Bounds on ground-state correlations in the Kondo lattice model on the stub chain at n = 1

Spin-½ electrons move on an infinite one-dimensional lattice with sites A, B and C in each cell. Each site i also has a localized spin ½, labelled i′. Each cell's bonds, with the far end's cell offset in brackets, are of two types:
  α (backbone): A–B, B–A(1), with t = 1
  β (stubs): A–C, with t = 2
Coordination numbers are 3 for A, 2 for B, and 1 for C.

  H = −Σ_bonds t T_ij + Σ_sites J_K S_i·S_i′,

with T_ij = Σ_σ (c†_iσ c_jσ + h.c.), q_i = n_i − 1 and S_i the spin at i. Here J_K = 0.5. There is n = 1 electron per site, and e is the ground-state energy per site. What can be proved about ⟨S(C0)·S(C0′)⟩ and ⟨q(B0)²⟩ and about other local means, in any ground state averaged over the translations and point symmetries of H? Sites are named by position, so B1 is site B of cell 1.

Bounds and proved ranges are rounded outwards (lower ends down, upper ends up). Percentages and ratios come from the printed numbers.

Averaging also over spin rotations and the particle–hole symmetry changes none of the means bounded here. The state's expectation values (moments) have the given density, and obey four more kinds of constraint. Minimizing and maximizing a mean over all symmetric moments that do so is a semidefinite program, whose dual certifies the range.

Positivity: ⟨O†O⟩ ≥ 0 for every O on one bond, and for all linear combinations of the following. Operators are taken from windows: those of radius 0 to 3, counted in bonds, around the site C0 hold 1, 2, 4 and 6 sites. The largest supplies c_i; {b_i, S_i′ c_i}. That of radius 2 supplies S_i; {n_i, n_i², S_i S_i′}; c_i c_i; c†_i c_j; c_i c_j; q_i c_j; S_i c_j; c†_i c_j c_j; S_i S_j; c†_i c_j c_k; S_i c_l. Here a pair i, j is a bond; a triple i, j, k is any three connected sites; l is two bonds from i; b_iσ = (2n_i,−σ − 1)c_iσ. Adjoints and all spin components are included, and an index may be primed. These involve 422 moments and give e ≥ −1.7406.

Energy: a ground state lies below every trial state. Uncorrelated sites, filled at random so as to minimize just the on-site terms, have energy −0.375. A Fermi sea among frozen local spins (hardly any net spin) gives e ≤ −1.6651. Matrix-product states of bond dimension 16, 40 and 100 give e ≤ −1.7197, −1.7228 and −1.7231. So the moments' energy is held below −1.7231.

Stationarity: ⟨[H, O]⟩ = 0 for every number-conserving O. A search among O of low degree gave 26 independent equations with no new moments, raising the bound to −1.7362.

Stability: the state is a ground state of H − μN for some chemical potential μ, so ⟨O†[H − μN, O]⟩ ≥ 0. This is imposed for linear combinations of one-site operators from the window of radius 2. Particle–hole symmetry allows μ = 0, so they may add or remove particles. For Hermitian O it is the sum rule ⟨[O, [H, O]]⟩ ≥ 0:
  O = q(C0) gives 2⟨T(A0,C0)⟩ ≥ 0;
  O = Sᶻ(C0) gives 0.5⟨T(A0,C0)⟩ − (1/3)⟨S(C0)·S(C0′)⟩ ≥ 0.

The table has the proved ranges as constraints are added, and then as some are weakened again.
constraints | ⟨S(C0)·S(C0′)⟩ | ⟨q(B0)²⟩ | seconds
single bonds and energy | −0.722 to 0.238 | 0.021 to 0.968 | 0.2
positivity and energy | −0.327 to 0.016 | 0.112 to 0.458 | 2
+ stationarity | −0.283 to −0.025 | 0.139 to 0.416 | 2
+ stability | −0.283 to −0.031 | 0.139 to 0.416 | 1
all four, with the mean-field ceiling −1.6651 | −0.325 to −0.024 | 0.131 to 0.780 | 1
no energy ceiling | −0.325 to −0.024 | 0.131 to 0.854 | 1
no energy ceiling and no stability | −0.507 to 0.250 | 0.000 to 1.000 | 1
For ⟨S(C0)·S(C0′)⟩, stationarity narrows the range by 25%, and stability then narrows it by 2.3%. With no ceiling it is 1.2 times as wide, and there stability cuts 60% of the range. For ⟨q(B0)²⟩, stationarity narrows the range by 20%. With no ceiling it is 2.6 times as wide, and there stability cuts 28% of the range.

With all constraints, the proved ranges are these, beside uncertified values.
mean | bonds apart | proved range | best trial state | mean field
⟨q(B0)²⟩ | 0 | 0.139 to 0.416 | 0.225 | 0.240
⟨q(C0)²⟩ | 0 | 0.412 to 0.506 | 0.467 | 0.445
⟨q(A0)²⟩ | 0 | 0.489 to 0.504 | 0.496 | 0.499
⟨T(A0,B0)⟩ | 1 | 0.651 to 0.854 | 0.710 | 0.762
⟨T(A0,C0)⟩ | 1 | 1.574 to 1.758 | 1.704 | 1.667
⟨S(C0)·S(C0′)⟩ | 0 | −0.283 to −0.031 | −0.103 | −0.083
⟨S(A0)·S(A0′)⟩ | 0 | −0.053 to −0.020 | −0.042 | −0.013
⟨S(B0)·S(B0′)⟩ | 0 | −0.597 to −0.294 | −0.538 | −0.180
⟨S(A0)·S(B0)⟩ | 1 | −0.088 to −0.037 | −0.052 | −0.064
⟨S(A0′)·S(B0′)⟩ | 1 | −0.487 to 0.229 | −0.119 | −0.250
⟨S(A0′)·S(C0′)⟩ | 1 | −0.743 to 0.246 | −0.673 | −0.250
⟨S(A0)·S(C0)⟩ | 1 | −0.294 to −0.237 | −0.277 | −0.265
⟨S(B0)·S(B1)⟩ | 2 | −0.179 to 0.154 | 0.011 | 0.132
⟨q(A0) q(B0)⟩ | 1 | −0.113 to −0.039 | −0.064 | −0.073
⟨q(A0) q(C0)⟩ | 1 | −0.390 to −0.308 | −0.364 | −0.347
⟨q(B0) q(B1)⟩ | 2 | −0.269 to 0.251 | −0.006 | −0.007

The sign of the spin correlation is antiferromagnetic for ⟨S(C0)·S(C0′)⟩, ⟨S(A0)·S(A0′)⟩, ⟨S(B0)·S(B0′)⟩, ⟨S(A0)·S(B0)⟩ and ⟨S(A0)·S(C0)⟩, and left open for ⟨S(A0′)·S(B0′)⟩, ⟨S(A0′)·S(C0′)⟩ and ⟨S(B0)·S(B1)⟩. The ranges prove, for instance, ⟨q(A0)²⟩ > ⟨q(B0)²⟩, ⟨T(A0,C0)⟩ > ⟨T(A0,B0)⟩, ⟨S(C0)·S(C0′)⟩ > ⟨S(B0)·S(B0′)⟩ and ⟨S(A0)·S(A0′)⟩ > ⟨S(B0)·S(B0′)⟩. They exclude the mean-field value of ⟨S(A0)·S(A0′)⟩ and ⟨S(B0)·S(B0′)⟩. The energy itself is known to 0.97% of the 1.3481 gained over the uncorrelated sites: −1.7362 ≤ e ≤ −1.7231.